Order of two Bloch levels at Y in an orthorhombic lattice with space group Pnnm

A particle in the infinite continuum has H = −∇² + V, with

V = −0.3 C₁ − 0.1 C₂ − 0.2 C₃
C₁ = cos x cos z
C₂ = cos x cos y
C₃ = sin x sin y cos z

The coordinates are the phases bᵢ·r of the cell's reciprocal basis, so ∇² = ∂x² + 1.5∂y² + 0.5∂z², with energies in units of ħ²b₁²/2m. Reciprocal vectors G = (h, j, l) have integer entries, and |G|² = h² + 1.5j² + 0.5l².

At Bloch vector k = (0, 1/2, 0), sector A is odd under (x, y, z) → (x + π, −y + π, z + π) and (x, y, −z). Sector B is odd under (x + π, −y + π, −z + π) and (x + π, −y + π, z + π). Bound their lowest levels, E_A and E_B, and Δ = E_B − E_A.

Bounds and percentage ranges are rounded outwards (lower limits down, upper ones up), and each term in a sum's upper bound is rounded up. Percentages and bounds on Δ come from the printed numbers.

Term by term V ≥ −(0.3×1 + 0.1×1 + 0.2×1) = −0.6, and subdividing the cell proves V ≥ v = −0.401.

Sector A has symmetrized waves of kinetic energy 0.875, 1.875, 1.875, …, of which nine are needed.

function | kinetic energy t | mean square
f₁ = cos(y/2) sin z + sin(y/2) sin z | 0.875 | 1/2
f₂ = sin(x + y/2) sin z − cos(x − y/2) sin z | 1.875 | 1/2
f₃ = cos(x + y/2) sin z + sin(x − y/2) sin z | 1.875 | 1/2
f₄ = sin(x + y/2) sin 2z + cos(x − y/2) sin 2z | 3.375 | 1/2
f₅ = cos(x + y/2) sin 2z − sin(x − y/2) sin 2z | 3.375 | 1/2
f₆ = sin(x + 3y/2) sin z + cos(x − 3y/2) sin z | 4.875 | 1/2
f₇ = cos(x + 3y/2) sin z − sin(x − 3y/2) sin z | 4.875 | 1/2
f₈ = sin(x + 3y/2) sin 2z − cos(x − 3y/2) sin 2z | 6.375 | 1/2
f₉ = cos(x + 3y/2) sin 2z + sin(x − 3y/2) sin 2z | 6.375 | 1/2

C₁f₁ = (1/4) f₄ + (1/4) f₅
C₂f₁ = −(1/4) f₂ + (1/4) f₃ + (1/4) f₆ + (1/4) f₇
C₃f₁ = (1/8) f₄ − (1/8) f₅ − (1/8) f₈ − (1/8) f₉
Vf₁ = 0.025 f₂ − 0.025 f₃ − 0.1 f₄ − 0.05 f₅ − 0.025 f₆ − 0.025 f₇ + 0.025 f₈ + 0.025 f₉

So f₁ has energy θ = 0.875, and squared couplings (after normalization) w₂ = 0.025² = 0.000625, w₃ = 0.025² = 0.000625, w₄ = 0.1² = 0.01, w₅ = 0.05² = 0.0025, w₆ = 0.025² = 0.000625, w₇ = 0.025² = 0.000625, w₈ = 0.025² = 0.000625 and w₉ = 0.025² = 0.000625. Orthogonal to f₁, H ≥ t + v ≥ 1.875 − 0.401 = 1.474. By the Schur complement, any E below 1.474 with Σ w/(t + v − E) ≤ θ − E is a lower bound. At E = 0.8664 the sum is 0.00125/0.6076 + 0.0125/2.1076 + 0.00125/3.6076 + 0.00125/5.1076 ≤ 0.00206 + 0.00594 + 0.00035 + 0.00025 = 0.00860, and θ − E = 0.0086, so E_A ≥ 0.8664. Temple's inequality, with variance Σw = 0.01625 and the second level at least 1.474, gives 0.875 − 0.01625/0.599 ≥ 0.8478. V averages 0 in f₄, so f₁ + u f₄ has energy (0.875 − 0.2 u + 3.375 u²)/(1 + u²), and u = 0.04 gives E_A ≤ 0.8711.

Sector B starts at t = 0.375, 0.875, 1.375, …, of which nine are needed.

function | t | mean square
g₁ = cos(y/2) − sin(y/2) | 0.375 | 1
g₂ = cos(x + y/2) − sin(x − y/2) | 1.375 | 1
g₃ = sin(x + y/2) + cos(x − y/2) | 1.375 | 1
g₄ = cos(x + y/2) cos z + sin(x − y/2) cos z | 1.875 | 1/2
g₅ = sin(x + y/2) cos z − cos(x − y/2) cos z | 1.875 | 1/2
g₆ = cos(x + 3y/2) + sin(x − 3y/2) | 4.375 | 1
g₇ = sin(x + 3y/2) − cos(x − 3y/2) | 4.375 | 1
g₈ = cos(x + 3y/2) cos z − sin(x − 3y/2) cos z | 4.875 | 1/2
g₉ = sin(x + 3y/2) cos z + cos(x − 3y/2) cos z | 4.875 | 1/2

C₁g₁ = (1/2) g₄ − (1/2) g₅
C₂g₁ = (1/4) g₂ + (1/4) g₃ + (1/4) g₆ − (1/4) g₇
C₃g₁ = −(1/4) g₄ − (1/4) g₅ − (1/4) g₈ + (1/4) g₉
Vg₁ = −0.025 g₂ − 0.025 g₃ − 0.1 g₄ + 0.2 g₅ − 0.025 g₆ + 0.025 g₇ + 0.05 g₈ − 0.05 g₉

Here θ = 0.375, and w₂ = 0.025² = 0.000625, w₃ = 0.025² = 0.000625, w₄ = 0.1²/2 = 0.005, w₅ = 0.2²/2 = 0.02, w₆ = 0.025² = 0.000625, w₇ = 0.025² = 0.000625, w₈ = 0.05²/2 = 0.00125 and w₉ = 0.05²/2 = 0.00125. E must stay below 0.875 − 0.401 = 0.474. At E = 0.349 the sum is 0.00125/0.625 + 0.025/1.125 + 0.00125/3.625 + 0.0025/4.125 ≤ 0.0020 + 0.0223 + 0.0004 + 0.0007 = 0.0254, and θ − E = 0.026, so E_B ≥ 0.349. Temple's inequality, with variance Σw = 0.03, gives 0.375 − 0.03/0.099 ≥ 0.071. V averages 0 in g₅, so g₁ + u g₅ has energy (0.375 + 0.2 u + 0.9375 u²)/(1 + 0.5 u²), and u = −0.13 gives E_B ≤ 0.362.

So far −0.5221 ≤ Δ ≤ −0.5044, which already puts B lower. Now let P project on a sector's n functions of least kinetic energy, listed above or not. Ritz's upper bound ignores the rest. Schur's lower bound keeps the couplings to them, but lowers V to −0.401 among them. Aronszajn's lowers W = V + 0.401 ≥ 0 to WP(PWP)⁻¹PW, and also bounds the second level, which Temple's inequality needs.

sector | n | Ritz (upper) | Schur | Aronszajn | Temple | (upper − best lower)/splitting | time
A | 1 | 0.8750 | 0.8664 | 0.8665 | 0.8478 | 1.7% | 5 ms
A | 3 | 0.8738 | 0.8672 | 0.8673 | 0.8577 | 1.3% | 4 ms
A | 7 | 0.86876 | 0.86814 | 0.86814 | 0.86613 | 0.12% | 5 ms
A | 19 | 0.8681992 | 0.8681962 | 0.8681962 | 0.8681755 | 0.00059% | 6 ms
B | 1 | 0.375 | 0.349 | 0.351 | 0.071 | 4.7% | 5 ms
B | 4 | 0.374 | 0.350 | 0.351 | 0.309 | 4.5% | 5 ms
B | 10 | 0.3571 | 0.3560 | 0.3560 | 0.3484 | 0.21% | 5 ms
B | 23 | 0.356167 | 0.356147 | 0.356147 | 0.355905 | 0.0039% | 7 ms
B | 51 | 0.35614863 | 0.35614853 | 0.35614853 | 0.35614626 | 2.0×10⁻⁵% | 12 ms

Hence −0.51205067 ≤ Δ ≤ −0.51204757, and B is lower. Among all the levels at this k (uncertified), E_A is shared by bands 5 and 6 and E_B is shared by bands 1 and 2.

First-order perturbation theory gives Δ = −0.5. Second order gives 0.875 − 0.00125/1 − 0.0125/2.5 − 0.00125/4 − 0.00125/5.5 ≈ 0.8682102 for A, which is provably too high, by 0.0021% to 0.0028% of |Δ|. For B it gives 0.375 − 0.00125/1 − 0.025/1.5 − 0.00125/4 − 0.0025/4.5 ≈ 0.3562153, which is provably too high, by about 0.013% of |Δ|.

Against E_A ≈ 0.8681964 (from a more precise calculation), at n = 7 the Ritz value, 0.8687518, is 0.0005554 too high and the Schur bound, 0.8681443, is 0.0000521 too low. The omitted part of the state has mean kinetic energy 5.4 and mean potential −0.02 (uncertified), where the bound assumes −0.401. Giving every omitted function the least of their kinetic energies, 4.875, makes the Schur bound 0.8680388, which multiplies its error by 3.0. Using the floor −0.6 instead makes the Schur bound 0.8681133, which multiplies its error by 1.6.